A strict-correlation bound on the ground state of three electrons hopping on 8 sites in a row

A finite lattice model has three spin-polarized electrons, at most one per site. The sites are at A 0, B 1, C 2, D 3, E 4, F 5, G 6, H 7. The Coulomb pair energy 100/r is rounded to w = 100, 50, 33, 25, 20, 17, 14 at distances r = 1, 2, 3, 4, 5, 6, 7. A trap 10r² around D gives the rounded site energies v = A 90, B 40, C 10, D 0, E 10, F 40, G 90, H 160. With n_i counting the particles on site i, the Hamiltonian is Ĥ = T + Σ v_i n_i + W, where W is the total repulsion and T hops with amplitude −t = −15 along the bonds AB, BC, CD, DE, EF, FG, GH. E₀ is its lowest eigenvalue.

Bounds are rounded outwards (lower ones down, upper ones up). Gaps come from the printed numbers.

The pair energies are
    B   C   D   E   F   G   H
A 100  50  33  25  20  17  14
B     100  50  33  25  20  17
C         100  50  33  25  20
D             100  50  33  25
E                 100  50  33
F                     100  50
G                         100

Upper bounds. Without hopping, the best configuration (list of occupied sites) is BDF, with repulsion 50 + 25 + 50 = 125 and site energy 80, so E₀ ≤ 205. A trial vector from diagonalizing 56 states gives E₀ ≤ 172.70, with ⟨n⟩ = A 0.14, B 0.75, C 0.20, D 0.81, E 0.20, F 0.73, G 0.16, H 0.005. Gaps are relative to the 32.30 that hopping gains.

Lower bounds. For any potential u, Ĥ = (T + Σ (v_i + u_i) n_i) + (W − Σ u_i n_i). The first part describes free fermions, and is at least the sum of its lowest filled levels, which are rounded down here. The second is classical, and is at least its minimum over the 56 configurations.
1. Take u = 0. The filled levels sum to −18.43 + 3.38 + 19.68 = 4.63. The classical minimum is 72, at ADH (tied with AEH). So E₀ ≥ 76.63 (gap 297%).
2. Take u = −v, which leaves bare hopping. The filled levels sum to −28.20 − 22.99 − 15.00 = −66.19. The classical minimum is 125 + 80 = 205, at BDF. So E₀ ≥ 138.81 (gap 105%).
3. Take the mean field of the trial occupations, Σ_{j≠i} w_ij ⟨n_j⟩, rounded and shifted: u = (36, 5, 103, 26, 102, 7, 35, 0). The filled levels sum to 20.53 + 39.68 + 41.61 = 101.82. The classical minimum is 125 − 241 = −116, at ACE. So E₀ ≥ −14.18 (gap 579%).
4. Maximize over u, which is Kohn–Sham theory with the strictly correlated functional, and round: u = (22, 55, 90, 92, 89, 54, 22, 0). The filled levels sum to 68.87 + 77.48 + 87.38 = 233.73. The classical minimum is 125 − 201 = −76, at ACE (tied with BDF, CEG and CEH). So E₀ ≥ 157.73 (gap 46%).

Before u is rounded, mixtures of the free ground states and of the classical minima share one density, A 0.16, B 0.65, C 0.35, D 0.65, E 0.35, F 0.65, G 0.18, H 0.01 (uncertified). The determinant of the filled levels is itself a trial state, with energy at most 177.6. The gap of 14.97 has two sources: the trial vector lies 3.75 above step 4's sum of levels and 11.22 above its classical minimum. Eight of the vector's likeliest configurations are
configuration | repulsion W | Σu | W − Σu above its minimum | probability
BDF | 50 + 25 + 50 = 125 | 201 | 0 | 0.471
BDG | 50 + 20 + 33 = 103 | 169 | 10 | 0.088
ADF | 33 + 20 + 50 = 103 | 168 | 11 | 0.077
CDF | 100 + 33 + 50 = 183 | 236 | 23 | 0.063
BDE | 50 + 33 + 100 = 183 | 236 | 23 | 0.061
BEF | 33 + 25 + 100 = 158 | 198 | 36 | 0.042
BCF | 100 + 25 + 33 = 158 | 199 | 35 | 0.041
BEG | 33 + 20 + 50 = 103 | 166 | 13 | 0.023

Changing the hopping, with u optimized anew and each gap relative to that hopping's gain:
t | E₀ ≥, with u = 0 | E₀ ≥, best u | E₀ ≤ | gap
2 | 91.7 | 202.80 | 204.25 | 193%
5 | 90.3 | 194.54 | 200.47 | 131%
15 | 76.6 | 157.73 | 172.70 | 46%
20 | 64.8 | 138.19 | 154.72 | 33%
50 | −37.2 | 16.56 | 33.81 | 10%
200 | −669.8 | −633.89 | −616.56 | 2.1%